Boundary terms in a cluster bound for the extended Hubbard model on the honeycomb lattice at n = 1

Spin-½ electrons move on an infinite two-dimensional lattice with sites A and B in each cell. Each cell's bonds, with the far end's cell offset in brackets, are A–B, B–A(1,0), B–A(0,1). Each site has three bonds.

  H = Σ_bonds [−t T_ij + V q_i q_j] + Σ_sites (U/2) q_i²,

with T_ij = Σ_σ (c†_iσ c_jσ + h.c.) and q_i = n_i − 1. Here t = 1, V = 1 and U = 10. There is n = 1 electron per site, and e is the ground-state energy per site.

Take the cluster A01 B01 A02 B10 A11 B11, with sites numbered 1 to 6 in that order. Sites are named by position, so B10 is site B of cell (1,0). Which equalities between the means of equivalent operators raise its lower bound on e most, once the weights of H's own terms are optimized?

Bounds are rounded outwards (lower ones down, upper ones up). Gaps and percentages come from the printed numbers.

Averaging a ground state over the lattice's symmetries keeps its energy and gives equivalent terms equal means. All sites are equivalent. So if a cluster operator h has the same total coefficient, for each type of term, as one cell of H, then 2e = ⟨h⟩, which is at least the lowest level λ of h over all sectors of particle number and Sᶻ. Particle–hole symmetry makes a chemical potential unnecessary. A cluster's means refer to the lowest state of h, or to a mixture if there are several. The cluster has the bonds 12 23 25 45 56. Equal weights give
  h = −0.6(T_12 + T_23 + T_25 + T_45 + T_56) + (5/3)(q_1² + q_2² + q_3² + q_4² + q_5² + q_6²) + 0.6(q_1 q_2 + q_2 q_3 + q_2 q_5 + q_4 q_5 + q_5 q_6),
and e ≥ −0.7517. The largest sector has 400 states. Some of the means that should agree are (uncertified)
  q_1² 0.091, q_2² 0.204;
  T_12 0.927, T_25 0.582;
  q_1 q_2 −0.079, q_2 q_5 −0.044.
The optimized weights round to
  h = −1.82(T_12 + T_23 + T_45 + T_56)/4 − 1.18 T_25 + 0.66(q_1² + q_3² + q_4² + q_6²)/4 + 9.34(q_2² + q_5²)/2 + 3.34(q_1 q_2 + q_2 q_3 + q_4 q_5 + q_5 q_6)/4 − 0.34 q_2 q_5.
With 0, 1, 2, … electrons the lowest levels are about 13.00, 5.75, −0.04, −0.42, −0.77, −0.87, −0.987, −0.87, −0.77, −0.42, −0.04, 5.75, 13.00. The proved minimum gives e ≥ −0.9867/2 ≥ −0.4934.

Upper bounds come from trial states. Uncorrelated sites, filled at random so as to minimize just the on-site terms, have energy 0. A Hartree–Fock state (local spins up to 0.46, hardly any net spin) gives e ≤ −0.3246. Separate strips holding 11/12 of the bonds, in matrix-product states of bond dimension 120, give e ≤ −0.3543. A gap is the distance from a lower bound to −0.3543, relative to the energy 0.3543 gained over the uncorrelated sites.

If operators F and G are equivalent in the lattice, a multiple of F − G may be added to h, and the best one forces ⟨F⟩ = ⟨G⟩. Below, operators are averaged over the permutations generated by (4 6), (1 3) and (1 4)(2 5)(3 6). We write S_i for the spin at i, X_ij = Σ_σ (c†_iσ c_jσ + h.c.)(n_i,−σ − ½), Y_ij = Σ_σ (c†_iσ c_jσ + h.c.)(n_i,−σ − n_j,−σ)², S_ij = ½ c†_i σ c_j + h.c. (σ being the Pauli matrices) and R_kij = c†_k↑ c†_k↓ (c_i↓ c_j↑ + c_j↓ c_i↑) + h.c. For the five types of operator whose means disagree most, among simple ones on up to three orbitals, imposing just the most violated relation gives
  S_2·S_15 − S_2·S_13, with mean 0.120: e ≥ −0.4850;
  X_13 − X_24, with mean 0.073: e ≥ −0.4821;
  S_1·S_2 − S_2·S_5, with mean 0.055: e ≥ −0.4883;
  S_1·S_3 − S_1·S_5, with mean 0.048: e ≥ −0.4869;
  q_1 q_5 − q_1 q_3, with mean 0.037: e ≥ −0.4831.
Each step below makes such trials and keeps the best, reoptimizing all coefficients. An arrow is a translation, and ~ another symmetry.
step | F | G | their sites | ⟨F⟩, ⟨G⟩ before | both after | lower bound | its rise as a share of the starting gap
1 | X_13 | X_24 | A01 A02 ~ B01 B10 | 0.070, −0.003 | 0.015 | −0.4821 | 8.1%
2 | S_2·S_15 | S_2·S_13 | B01 A01 A11 ~ B01 A01 A02 | −0.125, −0.283 | −0.153 | −0.4675 | 10%
3 | R_215 | R_213 | B01 A01 A11 ~ B01 A01 A02 | 0.072, 0.065 | 0.069 | −0.4639 | 2.6%
4 | R_246 | R_135 | B01 B10 B11 ~ A01 A02 A11 | −0.002, −0.011 | −0.008 | −0.4604 | 2.5%
5 | q_2² S_4·S_6 | q_1² S_3·S_5 | B01 B10 B11 ~ A01 A02 A11 | 0.018, 0.010 | 0.015 | −0.4589 | 1.1%
6 | q_2 T_46 | q_1 T_35 | B01 B10 B11 ~ A01 A02 A11 | −0.001, −0.012 | −0.004 | −0.4579 | 0.7%
7 | Y_12 | Y_25 | A01 B01 ~ B01 A11 | 0.536, 0.532 | 0.535 | −0.4574 | 0.4%
8 | S_1·S_5 | S_1·S_3 | A01 A11 ~ A01 A02 | 0.187, 0.178 | 0.190 | −0.4570 | 0.3%
9 | q_1² q_5² | q_1² q_3² | A01 A11 ~ A01 A02 | 0.014, 0.011 | 0.014 | −0.4565 | 0.4%

At step 4 the largest mismatch, 0.011 between S_2·S_5 and S_1·S_2, would have gained 0.0002, against 0.0035 for the one kept.

Optimizing the weights of H's terms imposes 3 relations and gives −0.4934. Whole families, with P_ij = c†_i↑ c†_i↓ c_j↓ c_j↑ + h.c., add to that:
family | more relations | lower bound | share of that gap closed
+ q_k² S_i·S_j | 4 | −0.4649 | 20%
+ R_kij | 2 | −0.4787 | 11%
+ X_ij | 2 | −0.4800 | 10%
+ q_k T_ij | 2 | −0.4816 | 8.5%
+ S_i·S_j | 2 | −0.4826 | 7.8%
+ P_ij | 2 | −0.4828 | 7.6%
+ Y_ij | 1 | −0.4830 | 7.5%
+ q_i q_j | 1 | −0.4831 | 7.4%
+ S_k·S_ij | 2 | −0.4834 | 7.2%
+ q_i² q_j² | 2 | −0.4840 | 6.8%
+ q_k² T_ij | 2 | −0.4905 | 2.1%
+ the families on up to two orbitals together | 10 | −0.4671 | 19%
+ the families on up to three orbitals together | 22 | −0.4549 | 28%
The first eight families' largest mismatches at the optimized weights are q_1² S_2·S_3 0.003 against q_2² S_4·S_5 −0.027; R_246 −0.006 against R_135 −0.030; X_13 0.070 against X_24 −0.003; q_2 T_46 −0.004 against q_1 T_35 −0.030; S_1·S_2 −0.309 against S_2·S_5 −0.364; P_15 −0.003 against P_13 −0.039; Y_25 0.566 against Y_12 0.536; q_1 q_5 −0.002 against q_1 q_3 −0.039.
The last row took 0.7 s from a warm start, and the nine chosen relations reach 96% of its gain over their starting point.

The gap 0.1006 of the best bound splits among the terms of H by the difference of their uncertified means:
term | coefficient per site | mean in the bound | in the best trial state | part of the gap
q_i² | 5 | 0.1021 | 0.0694 | −0.1635
T_ij | −1.5 | 0.6104 | 0.4456 | 0.2472
q_i q_j | 1.5 | −0.0331 | −0.0218 | 0.0170
These approximate parts add up to 0.1007.

Result: −0.4549 ≤ e ≤ −0.3543, a gap of 28%. The lower bound comes from adding the families on up to three orbitals together, by a separate certificate that is not shown. The best mean-field energy found, −0.3246, is too high by 0.0297 to 0.1303.